Glauber dynamics of the hard-core gas on the triangular lattice with a site on every edge

Every site of the triangular lattice with a site on every edge (each corner site has 6 neighbours; each edge site has 2 neighbours) has a particle (●) or none (○). A configuration's weight has a factor 0 per bond with both ends occupied and 1/4 per particle. At rate 1 each site is redrawn given the rest. Bound the generator's least nonzero decay rate Δ, for all large periodic systems whose sides are multiples of 6 cells.

All bounds and ranges are rounded outwards (lower limits down, upper ones up). The percentage width comes from the printed bounds.

Dobrushin's bound. A one-site difference between two coupled copies heals at rate 1. It spreads to a neighbour no faster than its influence, the total variation by which it changes that neighbour's law. So Δ ≥ 1 − Σ influence. Throughout, outside neighbours are treated as independent, even if shared or adjacent, which only adds cases. A site's law, as one neighbour (the partner) changes, with one row for each value of its odds:
other neighbours | odds ●:○ without the partner | P(●) if the partner is ●, ○ | influence
corner site:
●●●●● | 0:1 | 0, 0 | 0
○○○○○ | 1:4 | 0, 1/5 | 1/5
edge site:
● | 0:1 | 0, 0 | 0
○ | 1:4 | 0, 1/5 | 1/5
Here weighting corner and edge sites 7:4 multiplies each term by the neighbour's weight over the site's, and 1 − max((24/7)·1/5, (7/2)·1/5) gives Δ ≥ 3/10.

Pairs. Minus the generator is a sum H of projectors hₓ = 1 − (conditional average over site x), which commute unless adjacent, so H² ≥ H + Σ{h,h′} over bonds. Also {h,h′} ≥ −c(th + h′/t) for any t > 0, with c the two sites' maximal correlation given the rest. The largest distinct values:
their odds without each other | joint weights | c²
1:4, 1:4 | [[0,1], [1,4]] | 1²/(1·5·1·5) = 1/25
So the largest c equals the largest influence, and this gains nothing on Dobrushin.

Clusters. A semidefinite program shares the products in H² among the bonds and the connected sets of k sites, so that each set's Σb{h,h′} + Σah is ≥ 0 for every boundary. Then Δ ≥ 1 − Σa, summed over the sets that contain a site.
k | shapes | boundary cases | Δ ≥ (each a constant) | Δ ≥ (each a depends on the neighbours) | unknowns in the latter | seconds
2 | 1 | 3 | 0.307 | 0.307 | 2 | 0.01
3 | 2 | 11 | 0.377 | 0.377 | 10 | 0.03
4 | 2 | 18 | 0.430 | 0.430 | 16 | 0.06
5 | 4 | 40 | 0.475 | 0.475 | 35 | 0.3
Without the positive products of non-neighbours, k = 5 gives 0.346.

Upper bound. Δ ≤ ⟨H²⟩/⟨H⟩ for any test function. Take Σεₓuₓ, with u = 1, 0 on ●, ○ and ε alternating in sign, of size 3:1 on corner and edge sites. With dₓ = hₓuₓ, the ratio is 1 + 2Σ_bonds Re(ε*ε′)⟨dd′⟩/Σ_sites |ε|²⟨d²⟩. Each average lies between its extremes over all boundary conditions of a surrounding patch:
patch | ⟨d²⟩ corner | ⟨d²⟩ edge | ⟨dd′⟩ | Δ ≤
8 sites (0.02 s) | 0.049 to 0.138 | 0.11 to 0.151 | 0.0081 to 0.0267 | 0.828
10 sites (0.02 s) | 0.049 to 0.102 | 0.11 to 0.151 | 0.0081 to 0.0267 | 0.788
14 sites (0.04 s) | 0.0492 to 0.0612 | 0.117 to 0.141 | 0.0084 to 0.0213 | 0.690
20 sites (0.6 s) | 0.0492 to 0.0581 | 0.135 to 0.141 | 0.0087 to 0.0108 | 0.669
Per cell, the last is 1 + (−36·0.0087)/(9·0.0581 + 3·0.141). So 0.475 ≤ Δ ≤ 0.669, a width of 29% of the upper bound.